The bottom of a frustrated band on an infinite decorated chain of four sites per cell

The operator cᵢ† puts a particle on site i. H is the sum of h over all shifts of the site numbers by multiples of 4. Enclose the lowest one-particle energy E₀ for
  (a) h = (c₁†c₃ + c₁†c₄ + c₁†c₆ − c₂†c₃ + c₂†c₆ + c₃†c₅ + c₄†c₅ + c₄†c₆ + h.c.) + 2c₃†c₃
  (b) h = (2c₁†c₃ + 2c₁†c₄ + 2c₁†c₆ − c₂†c₃ − c₂†c₆ + 2c₃†c₅ + 2c₄†c₅ + 2c₄†c₆ + h.c.) + 2c₁†c₁
  (c) h = (−c₁†c₃ + c₁†c₄ − c₁†c₆ + c₂†c₃ − c₂†c₆ − c₃†c₅ + c₄†c₅ − c₄†c₆ + h.c.) − c₁†c₁ + 2c₂†c₂ − c₃†c₃ + 2c₄†c₄
  (d) h = (−c₁†c₃ + c₁†c₄ + c₁†c₆ + c₂†c₃ + c₂†c₆ + c₃†c₅ − 2c₄†c₅ − c₄†c₆ + h.c.) + 2c₁†c₁ + 2c₂†c₂ + 2c₃†c₃ + 2c₄†c₄

Bounds are rounded outwards (lower ones down, upper ones up). Percentages come from the rounded numbers as printed.

(a) For amplitudes that gain a phase z = exp(ik) per cell, H becomes
  [0, z, 1 + z⁻¹, 1 + z⁻¹]
  [z⁻¹, z + z⁻¹, −1, z⁻¹]
  [1 + z, −1, 2, 0]
  [1 + z, z, 0, 0]
Making every hopping negative can only lower E₀, as replacing ψ by |ψ| shows. The least ratio Hψ/ψ of any positive ψ is then a lower bound (Barta). With all hoppings negative and z = 1, (5, 6, 3, 4) goes to (−20, −24, −10, −16), so E₀ ≥ −4.

With the true signs, and x = cos k in [−1, 1], the leading minors of H + 2.9 are
  2.9
  5.8x + 7.41 ≥ 1.61, least at x = −1
  −8x² + 16.62x + 29.609 ≥ 4.989, least at x = −1
  −38.8x² + 17.978x + 57.0361 ≥ 0.2581, least at x = −1
The last is never negative and the others are positive, so by Sylvester's criterion E₀ ≥ −2.9. But det(H + 2.8) = −37.6x² + 14.304x + 47.2896 is −4.6144 at x = −1, so a level lies below −2.8.

Hence −2.9 ≤ E₀ ≤ −2.8, a gap of 3.0% of the upper bound's depth below the spectrum's mean (at 1/2). Numerically (uncertified) E₀ ≈ −2.8951, so the upper bound has 95% of the slack.

(b) Now H(z) is
  [2, 2z, 2 + 2z⁻¹, 2 + 2z⁻¹]
  [2z⁻¹, −z − z⁻¹, −1, 2z⁻¹]
  [2 + 2z, −1, 0, 0]
  [2 + 2z, 2z, 0, 0]
With all hoppings negative and z = 1, (9, 9, 7, 8) goes to (−60, −59, −45, −54), so E₀ ≥ −27/4 = −6.75.

With the true signs, the leading minors of H + 5.1 are
  7.1
  −14.2x + 32.21 ≥ 18.01, least at x = 1
  −105.22x + 124.371 ≥ 19.151, least at x = 1
  113.6x² − 509.502x + 402.9721 ≥ 7.0701, least at x = 1
So E₀ ≥ −5.1. But det(H + 5) = 112x² − 478x + 360 is −6 at x = 1, so a level lies below −5.

Hence −5.1 ≤ E₀ ≤ −5, a gap of 1.8% of the upper bound's depth below the spectrum's mean (at 1/2). Numerically E₀ ≈ −5.0480, so the lower bound has 52% of the slack.

(c) Now H(z) is
  [−1, −z, −1 − z⁻¹, 1 + z⁻¹]
  [−z⁻¹, 2 − z − z⁻¹, 1, −z⁻¹]
  [−1 − z, 1, −1, 0]
  [1 + z, −z, 0, 2]
With all hoppings negative and z = 1, (7, 4, 6, 3) goes to (−29, −16, −24, −12), so E₀ ≥ −29/7 ≥ −4.15.

With the true signs, the leading minors of H + 3.5 are
  2.5
  −5x + 12.75 ≥ 7.75, least at x = 1
  8x² − 17.5x + 16.375 ≥ 6.875, least at x = 1
  50x² − 108.75x + 65.3125 ≥ 6.5625, least at x = 1
So E₀ ≥ −3.5. But det(H + 3.4) = 48.8x² − 99.648x + 50.0416 is −0.8064 at x = 1, so a level lies below −3.4.

Hence −3.5 ≤ E₀ ≤ −3.4, a gap of 2.6% of the upper bound's depth below the spectrum's mean (at 1/2). Numerically E₀ ≈ −3.4117, so the lower bound has 88% of the slack.

(d) Now H(z) is
  [2, z, −1 + z⁻¹, 1 − 2z⁻¹]
  [z⁻¹, 2 + z + z⁻¹, 1, −z⁻¹]
  [−1 + z, 1, 2, 0]
  [1 − 2z, −z, 0, 2]
With all hoppings negative and z = 1, (6, 6, 4, 5) goes to (−17, −15, −10, −14), so E₀ ≥ −17/6 ≥ −2.84.

With the true signs, the leading minors of H + 2.2 are
  4.2
  8.4x + 16.64 ≥ 8.24, least at x = −1
  8x² + 37.68x + 55.288 ≥ 25.608, least at x = −1
  71.2x² + 191.616x + 126.9696 ≥ 6.5536, least at x = −1
So E₀ ≥ −2.2. But det(H + 2.1) = 69.6x² + 177.502x + 107.0761 is −0.8259 at x = −1, so a level lies below −2.1.

Hence −2.2 ≤ E₀ ≤ −2.1, a gap of 2.4% of the upper bound's depth below the spectrum's mean (at 2). Numerically E₀ ≈ −2.1121, so the lower bound has 88% of the slack.